The best order of 5 unequal line charges in a linear harmonic trap

5 classical particles move on the x axis: 1 of kind A (charge q = 2, trap energy x² − 0.4x), 2 of kind B (charge q = 3, trap energy 1.5x² + 0.3x), 1 of kind C (charge q = 4, trap energy 2x² − 2x) and 1 of kind D (charge q = 4, trap energy 2x² − 0.8x). A pair at distance r adds −qq′ ln r. Find the order in the ground state, and enclose its energy E₀.

Bounds, including the cost of other orders, are rounded outwards (lower ones down, upper ones up), and the closest rival's energy down and its slack up. Percentages come from the printed bounds.

In a fixed order each pair energy is convex in x′ − x, so it lies above its tangent at trial positions, a constant force qq′/r. The particles then decouple. With G the net force on one from the others and the linear term, minimizing kx²/2 − Gx, where k = q, gives E ≥ E_trial − Σ (kx − G)²/(2k) for that whole order. Take BBDAC at −3.67, −1.8, 0.16, 1.82, 3.68. For each later particle, a row gives the distance, the pair energy and the force on that particle.
B₁ | 1.87, −5.63345, 4.813 | 3.83, −16.11438, 3.133 | 5.49, −10.21757, 1.093 | 7.35, −23.9364, 1.633
B₂ | 1.96, −8.07533, 6.122 | 3.62, −7.71884, 1.657 | 5.48, −20.41326, 2.19
D₃ | 1.66, −4.05454, 4.819 | 3.52, −20.13538, 4.545
A₄ | 1.86, −4.96461, 4.301
particle | G | kx | slack
B₁ | −10.972 | −11.01 | 0.00024
B₂ | −5.456 | −5.4 | 0.00052
D₃ | 0.691 | 0.64 | 0.00033
A₄ | 3.668 | 3.64 | 0.00020
C₅ | 14.669 | 14.72 | 0.00033
The rows' pair energies sum to −55.9018 − 36.20743 − 24.18992 − 4.96461, and the trap adds 45.65475. The minimum for BBDAC is therefore in [−75.6107, −75.6090].

trial for BBDAC | lower | upper | gap/(Σ_pairs qq′)
equal spacing 1.8 from −3.6, matched to the equilibrium | −76.04 | −75.42 | 0.61%
equilibrium rounded to 0.1 | −75.669 | −75.589 | 0.079%
equilibrium rounded to 0.01 | −75.6107 | −75.6090 | 0.0017%
equilibrium rounded to 0.001 | −75.6094799 | −75.6094722 | 7.6×10⁻⁶%
Here Σ_pairs qq′ = 101.

The closest rival, BBADC, taken at −3.68, −1.83, −0.34, 1.29, 3.65, has the unbalanced forces 0.027, −0.008, −0.01, 0.029, 0.012, so it can't go below its energy less its slack, −75.5180 − 0.0003 = −75.5183. Certifying all 60 orders at their equilibria, in interval arithmetic, took 0.07 s. The table has the lowest 14 and the highest two.
rank | order | spacings | E, at least
1 | BBDAC | 1.86, 1.97, 1.66, 1.85 | −75.6094745
2 | BBADC | 1.85, 1.49, 1.63, 2.36 | −75.5181
3 | BBDCA | 1.87, 1.99, 2.22, 1.83 | −74.58
4 | BABDC | 1.63, 1.38, 1.93, 2.37 | −74.53
5 | ABBDC | 1.57, 1.69, 1.95, 2.38 | −73.60
6 | BDBAC | 2.16, 1.80, 1.49, 1.85 | −73.60
7 | BBACD | 1.85, 1.50, 1.69, 2.17 | −72.81
8 | BADBC | 1.66, 1.65, 1.80, 2.19 | −72.69
9 | BDBCA | 2.17, 1.82, 2.04, 1.83 | −72.57
10 | BDABC | 2.16, 1.60, 1.35, 2.17 | −72.52
11 | BBCDA | 1.88, 2.04, 2.05, 1.89 | −72.02
12 | BABCD | 1.64, 1.39, 1.99, 2.18 | −71.81
13 | ABDBC | 1.58, 1.97, 1.81, 2.19 | −71.73
14 | BBCAD | 1.87, 2.03, 1.57, 1.73 | −71.53
59 | CADBB | 1.63, 1.56, 1.75, 1.78 | −57.61
60 | CDABB | 2.10, 1.54, 1.31, 1.77 | −57.51
The first equilibrium's energy is at most −75.6094744. So −75.6094745 ≤ E₀ ≤ −75.6094744, and the ground state is BBDAC. Any other order costs at least 0.091 more, about 0.090% of Σ_pairs qq′.